5 fermions (4 up, 1 down) with linear attraction and Coulomb repulsion in 2D

In the 2D continuum (ħ = 1), 5 fermions (4 up, 1 down) have H = Σ pᵢ²/2 + Σ (1/rᵢⱼ + rᵢⱼ), with 10 pairs. Bound the lowest energy E at zero total momentum.

Final and intermediate bounds are rounded outwards (lower ones down, upper ones up), with their coefficients rounded in the safe direction. Gaps come from the printed numbers.

1. Hall and Post's identity. At zero total momentum Σ pᵢ² = Σ (pᵢ − pⱼ)²/5, so H is 2/5 of a sum over pairs of h = −∇² + 5/(2r) + 5r/2. Total spin at least 3/2 makes at least 3·5·3/8 + 15/8 = 15/2 of the 10 pairs triplets on average, and those are odd in r. Odd levels lie higher, so that least number is the worst case.

2. A Coulomb envelope. Positive powers of r are convex in 1/r, so they lie above their tangents, and −∇² − g/r ≥ −g²/(2ℓ + 1)² at angular momentum ℓ.
Touching at r = 1.09, h ≥ −∇² + 5.45 − 0.47025/r ≥ 5.45 − 0.47025²/1 ≥ 5.2288 for even pairs.
Touching at r = 1.5, h ≥ −∇² + 7.5 − 3.125/r ≥ 7.5 − 3.125²/9 ≥ 6.4149 for odd pairs.
So E ≥ 5.2288 + 3·6.4149 ≥ 24.473.

3. Local energies. If φu > 0 and Q = r(h − ε)(φu)/φ ≥ 0, then h ≥ ε at that angular momentum, by Barta's inequality. The polynomial u is the series solution of Q = 0, cut off and rounded down.
Even pairs are lowest at ℓ = 0.
ε = 5.7, φ = exp(−r): Q = −ru″ − (1 − 2r)u′ + (3.5 − 6.7r + 2.5r²)u.
Then u = 1 + 3.5r gives Q ≥ 12.55r − 20.95r² + 8.75r³ ≥ 0, as 20.95² ≤ 4·12.55·8.75.
ε = 6.10, φ = exp(−2r): Q = −ru″ − (1 − 4r)u′ + (4.5 − 10.1r + 2.5r²)u.
Then u = 1 + 4.5r + 7.0r² + 4.9r³ gives Q ≥ 0.15r + 0.45r² + 21.4r³ − 32.0r⁴ + 12.2r⁵ ≥ 0, as 32.0² ≤ 4·21.4·12.2.
ε = 6.23, φ = exp(−2.4r): Q = −ru″ − (1 − 4.8r)u′ + (4.9 − 11.99r + 2.5r²)u.
Then u = 1 + 4.9r + 8.88r² + 8.05r³ + 3.82r⁴ gives Q ≥ 0.02r + 0.059r² + 0.0238r³ + 17.74r⁴ − 25.68r⁵ + 9.55r⁶ ≥ 0, as 25.68² ≤ 4·17.74·9.55.
Odd pairs are lowest at ℓ = 1.
ε = 6.6, φ = r·exp(−1.4r): Q = −ru″ − (3 − 2.8r)u′ + (6.7 − 8.56r + 2.5r²)u.
Then u = 1 + 2.2r gives Q ≥ 0.1 + 12.3r − 16.4r² + 5.5r³ ≥ 0, as 16.4² ≤ 4·12.3·5.5.
ε = 6.8, φ = r·exp(−2r): Q = −ru″ − (3 − 4r)u′ + (8.5 − 10.8r + 2.5r²)u.
Then u = 1 + 2.8r + 3.0r² gives Q ≥ 0.1 + 0.2r + 21.7r² − 25.4r³ + 7.5r⁴ ≥ 0, as 25.4² ≤ 4·21.7·7.5.
ε = 6.98, φ = r·exp(−2.3r): Q = −ru″ − (3 − 4.6r)u′ + (9.4 − 12.27r + 2.5r²)u.
Then u = 1 + 3.13r + 3.94r² + 2.49r³ gives Q ≥ 0.01 + 0.03r + 0.0289r² + 17.24r³ − 20.71r⁴ + 6.225r⁵ ≥ 0, as 20.71² ≤ 4·17.24·6.225.
The first polynomials give E ≥ 5.7 + 3·6.6 = 25.5, and the last E ≥ 6.23 + 3·6.98 = 27.17.

4. A trial state. Fill the unit oscillator's orbitals, labelled by right and left circular quanta: (0,0) (1,0) (0,1) (1,1) for spin up; (0,0) for spin down. The pair distribution follows from the form factors ⟨a|e^(ik·r)|b⟩, quoted without e^(−x/2), where x = k²/2. Each mode contributes the Laguerre polynomial Lₙ(y) on the diagonal, and the squared modulus (m!/n!)y^(n−m)[Lₘ^(n−m)(y)]² between m < n quanta, with y = x/2. The squared form factors between different orbitals are x/2 for (0,0)(1,0), (0,0)(0,1); x²/4 for (0,0)(1,1), (1,0)(0,1); x/2 − x²/2 + x³/8 for (1,0)(1,1), (0,1)(1,1).
The diagonal form factors sum to 5 − 2x + x²/4, whose square is 25 − 20x + 13x²/2 − x³ + x⁴/16.
Exchange removes the sum of all squared moduli, 4 + x² + x⁴/16 (spin up) and 1 (spin down).
Halving the rest, Σ⟨e^(ik·rᵢⱼ)⟩ = (10 − 10x + 11x²/4 − x³/2)e^(−x). By Fourier transformation, xʲe^(−x) adds to ⟨rˢ⟩ the Gaussian's value times (−s/2)(1 − s/2)…(j − 1 − s/2).
In Σ⟨1/rᵢⱼ⟩ the powers of x count as 1, 1/2, 3/4, 15/8 times √(π/2), which gives (10 − 5 + 33/16 − 15/16)·√(π/2) ≤ 7.6766.
In Σ⟨rᵢⱼ⟩ the powers of x count as 1, −1/2, −1/4, −3/8 times √(π/2), which gives (10 + 5 − 11/16 + 3/16)·√(π/2) ≤ 18.174.
No particle can lose a quantum, so the centre of mass is in its ground state, and the relative motion has the oscillator energy 4 + 4 = 8, half of it kinetic.

5. The upper bound. Stretching that state by t gives ⟨H⟩ ≤ 4/t² + 7.6766/t + 18.174t. At t = 0.94, E ≤ 29.778.

Result: 27.17 ≤ E ≤ 29.778. Relative to the trial state's kinetic energy, 4/0.94² ≈ 4.53, the gaps are 117% (Coulomb envelope), 94.4% (first polynomial) and 57.6% (last polynomial). The pair's numerical solution, which guided each ε, would give 27.982 (uncertified).

Second case. 5 fermions (4 up, 1 down) have H = Σ pᵢ²/2 + Σ (2/rᵢⱼ + rᵢⱼ), with 10 pairs.

1. Hall and Post's identity. At zero total momentum Σ pᵢ² = Σ (pᵢ − pⱼ)²/5, so H is 2/5 of a sum over pairs of h = −∇² + 5/r + 5r/2. Total spin at least 3/2 makes at least 3·5·3/8 + 15/8 = 15/2 of the 10 pairs triplets on average, and those are odd in r.

2. A Coulomb envelope.
Touching at r = 1.46, h ≥ −∇² + 7.3 − 0.329/r ≥ 7.3 − 0.329²/1 ≥ 7.1917 for even pairs.
Touching at r = 1.74, h ≥ −∇² + 8.7 − 2.569/r ≥ 8.7 − 2.569²/9 ≥ 7.9666 for odd pairs.
So E ≥ 7.1917 + 3·7.9666 ≥ 31.091.

3. Local energies.
Even pairs are lowest at ℓ = 0.
ε = 7.7, φ = exp(−1.2r): Q = −ru″ − (1 − 2.4r)u′ + (6.2 − 9.14r + 2.5r²)u.
Then u = 1 + 6.2r + 11r² gives Q ≥ 0.18r + 66.8r² − 85.1r³ + 27.5r⁴ ≥ 0, as 85.1² ≤ 4·66.8·27.5.
ε = 7.9, φ = exp(−1.6r): Q = −ru″ − (1 − 3.2r)u′ + (6.6 − 10.46r + 2.5r²)u.
Then u = 1 + 6.6r + 13.5r² + 12.1r³ gives Q ≥ 0.22r + 0.064r² + 71.31r³ − 92.82r⁴ + 30.25r⁵ ≥ 0, as 92.82² ≤ 4·71.31·30.25.
ε = 8.08, φ = exp(−2.2r): Q = −ru″ − (1 − 4.4r)u′ + (7.2 − 12.92r + 2.5r²)u.
Then u = 1 + 7.2r + 17.65r² + 21.31r³ + 14.04r⁴ gives Q ≥ 0.086r² + 0.046r³ + 116.99r⁴ − 128.13r⁵ + 35.1r⁶ ≥ 0, as 128.13² ≤ 4·116.99·35.1.
Odd pairs are lowest at ℓ = 1.
ε = 8.0, φ = r·exp(−r): Q = −ru″ − (3 − 2r)u′ + (8 − 9r + 2.5r²)u.
Then u = 1 + 2.6r gives Q ≥ 0.2 + 17r − 20.9r² + 6.5r³ ≥ 0, as 20.9² ≤ 4·17·6.5.
ε = 8.3, φ = r·exp(−1.6r): Q = −ru″ − (3 − 3.2r)u′ + (9.8 − 10.86r + 2.5r²)u.
Then u = 1 + 3.2r + 3.8r² gives Q ≥ 0.2 + 0.34r + 29.3r² − 33.3r³ + 9.5r⁴ ≥ 0, as 33.3² ≤ 4·29.3·9.5.
ε = 8.47, φ = r·exp(−2r): Q = −ru″ − (3 − 4r)u′ + (11 − 12.47r + 2.5r²)u.
Then u = 1 + 3.66r + 5.30r² + 3.83r³ gives Q ≥ 0.02 + 0.03r + 0.1098r² + 31.14r³ − 34.52r⁴ + 9.575r⁵ ≥ 0, as 34.52² ≤ 4·31.14·9.575.
The first polynomials give E ≥ 7.7 + 3·8.0 = 31.7, and the last E ≥ 8.08 + 3·8.47 = 33.49.

4. A trial state. As in the last case.

5. The upper bound. Stretching that state by t gives ⟨H⟩ ≤ 4/t² + 15.354/t + 18.174t. At t = 1.11, E ≤ 37.253.

Result: 33.49 ≤ E ≤ 37.253. Relative to the trial state's kinetic energy, 4/1.11² ≈ 3.25, the gaps are 190% (Coulomb envelope), 171% (first polynomial) and 116% (last polynomial). The pair's numerical solution would give 34.613 (uncertified).